The best shape of cluster for the Hubbard model on the kagome lattice at n = 1

Spin-½ electrons move on an infinite two-dimensional lattice with sites A, B and C in each cell. Each cell's bonds, with the far end's cell offset in brackets, are A–B, A–C, B–C, B–A(1,0), C–A(0,1), B–C(1,−1). Each site has four bonds.

  H = −Σ_bonds t T_ij + Σ_sites U d_i,

with T_ij = Σ_σ (c†_iσ c_jσ + h.c.), n_i = n_i↑ + n_i↓ and d_i = n_i↑ n_i↓. Here t = 1 and U = 8. There is n = 1 electron per site, and e is the ground-state energy per site.

Which of these clusters of six sites gives the highest lower bound on e? Sites are named by position, so B10 is site B of cell (1,0).
  (a) A00 B00 A01 B01 A10 C10
  (b) A01 B01 B10 C10 A11 C11
  (c) A00 B00 C00 A01 B01 C10
  (d) A00 B00 C00 A01 B01 A10
  (e) B00 C00 A01 B01 A10 C10
  (f) A00 B00 C00 A01 B01 C01
  (g) A01 B01 C01 A02 C10 A11

Bounds are rounded outwards (lower ones down, upper ones up), and a tiny safety margin can shift even round values. Gaps come from the printed numbers.

Averaging a ground state over the lattice's symmetries keeps its energy and gives equivalent terms equal means. All sites are equivalent. So if a cluster operator h has the same total coefficient, for each type of term, as one cell of H − μ Σ n_i, then 3e − 3μ = ⟨h⟩, which is at least the lowest level λ of h over all sectors of particle number and Sᶻ. Each bound has its own best μ, and a cluster's means refer to a mixture of the lowest states of h with the right density. A cell has six bonds, so with the sites numbered as listed, equal weights are:
cluster | bonds | shape | weight of a bond | of a site
(a) | 12 25 34 46 56 | path | 6/5 | 1/2
(b) | 12 24 25 34 45 56 | triangle, three dangling sites | 1 | 1/2
(c) | 12 13 23 34 45 56 | triangle, three dangling sites | 1 | 1/2
(d) | 12 13 23 26 34 45 | triangle, three dangling sites | 1 | 1/2
(e) | 12 15 23 34 46 56 | 6-ring | 1 | 1/2
(f) | 12 13 23 34 45 46 56 | two triangles | 6/7 | 1/2
(g) | 12 13 23 25 26 34 56 | two triangles, one dangling site | 6/7 | 1/2

Upper bounds come from trial states. Uncorrelated sites, filled at random so as to minimize just the on-site terms, have energy 0. A Hartree–Fock state (local spins up to 0.45, hardly any net spin) gives e ≤ −0.3680. Separate strips holding 8/9 of the bonds, in matrix-product states of bond dimension 120, give e ≤ −0.4186. A gap is the distance from a lower bound to −0.4186, relative to the energy 0.4186 gained over the uncorrelated sites.

Each bound is at its best μ. N lists the particle numbers in one optimal mixture, with uncertified probabilities.
cluster | equal weights | optimized weights | gap | N | seconds
(a) | −1.3952 | −1.2233 | 192% | 6 | 0.4
(b) | −1.1074 | −0.7460 | 78% | 6 | 0.3
(c) | −1.0867 | −0.7889 | 88% | 5 (0.040), 6 (0.918), 7 (0.041), others (0.001) | 0.8
(d) | −1.0869 | −0.7606 | 82% | 5 (0.033), 6 (0.934), 7 (0.033) | 1
(e) | −1.2230 | −1.2230 | 192% | 6 | 0.2
(f) | −0.8633 | −0.7516 | 80% | 6 | 0.4
(g) | −0.8793 | −0.6676 | 59% | 5 (0.037), 6 (0.925), 7 (0.038) | 0.8

Cluster (g) is best after optimization, while with equal weights (f) is best. Reweighting helps (b) most, by 0.3614.

The weights of (a), at μ = 4.16, round to
  h = −(T_12 + T_34)/2 − 3(T_25 + T_46)/2 − 2 T_56 + 0.36(d_1 + d_3)/2 + 7.97(d_2 + d_4)/2 + 15.67(d_5 + d_6)/2 − 0.34(n_1 + n_3)/2 − 4.14(n_2 + n_4)/2 − 8(n_5 + n_6)/2.
With 0, 1, 2, … electrons the lowest levels are about 0.00, −6.51, −11.28, −13.76, −15.62, −15.90, −16.150, −16.06, −15.94, −14.24, −11.91, −7.31, −0.96. The proved minimum gives e ≥ [−16.1499 + 4.16 × 3]/3 = −1.2233.

The weights of (b), at μ = 4.87, round to
  h = −(T_12 + T_34 + T_56)/3 − 5(T_24 + T_25 + T_45)/3 + 0.73(d_1 + d_3 + d_6)/3 + 23.27(d_2 + d_4 + d_5)/3 − 0.46(n_1 + n_3 + n_6)/3 − 14.15(n_2 + n_4 + n_5)/3.
The levels are about 0.00, −8.06, −14.53, −16.15, −16.44, −16.66, −16.848, −16.816, −16.73, −16.37, −14.68, −9.95, −5.22. The proved minimum gives e ≥ [−16.8479 + 4.87 × 3]/3 ≥ −0.7460.

For (g), at μ = 4.6, h is the sum over rows of the coefficient times the average of the operators.
operators | equal share | mean at equal shares (uncertified) | optimized coefficient, rounded
T_ij, total −6:
  T_12 | 1/7 | 1.26 | −1.21
  T_13 | 1/7 | 0.39 | −0.65
  T_23 | 1/7 | 0.46 | −1.35
  T_25, T_26 | 2/7 | 0.44 | −2.18
  T_34 | 1/7 | 1.29 | −0.2
  T_56 | 1/7 | 1.29 | −0.41
d_i, total 24:
  d_1 | 1/6 | 0.09 | 2.77
  d_2 | 1/6 | 0.10 | 12.9
  d_3 | 1/6 | 0.12 | 4.1
  d_4 | 1/6 | 0.10 | −0.02
  d_5, d_6 | 1/3 | 0.06 | 4.25
n_i, total −13.8:
  n_1 | 1/6 | 1.01 | −1.74
  n_2 | 1/6 | 0.98 | −7.03
  n_3 | 1/6 | 1.04 | −2.41
  n_4 | 1/6 | 1.05 | 0.03
  n_5, n_6 | 1/3 | 0.96 | −2.65
The levels are about 0.00, −8.03, −11.99, −13.88, −15.41, −15.794, −15.804, −15.804, −15.45, −14.33, −12.74, −10.39, −3.60. The proved minimum gives e ≥ [−15.8045 + 4.6 × 3]/3 ≥ −0.6682. A separate certificate, not shown, has less rounded coefficients, and its own minimum over all particle numbers gives −0.6676. Equal weights let ⟨T_56⟩ exceed ⟨T_13⟩ by 0.90, and the optimum brings both to about 0.68.

The gap 0.2490 of (g) splits among the terms of H by the difference of their uncertified means:
term | coefficient per site | mean in the bound | in the best trial state | part of the gap
T_ij | −2 | 0.6773 | 0.4059 | 0.543
d_i | 8 | 0.0859 | 0.0492 | −0.294

Two shapes can share H, each adding its own λ. Pairing (g) with (a), (b), (c), (d), (e) or (f) gains nothing at this precision.

Result: −0.6676 ≤ e ≤ −0.4186, a gap of 59%. The lower bound comes from the separate certificate for cluster (g). The best mean-field energy found, −0.3680, is too high by 0.0506 to 0.2996.

With U set to zero, the optimized bounds become (a) −2.6667, (b) −2.0001, (c) −2.0001, (d) −2.0001, (e) −2.6667, (f) −1.9562 and (g) −2.0001, so now (f) is best.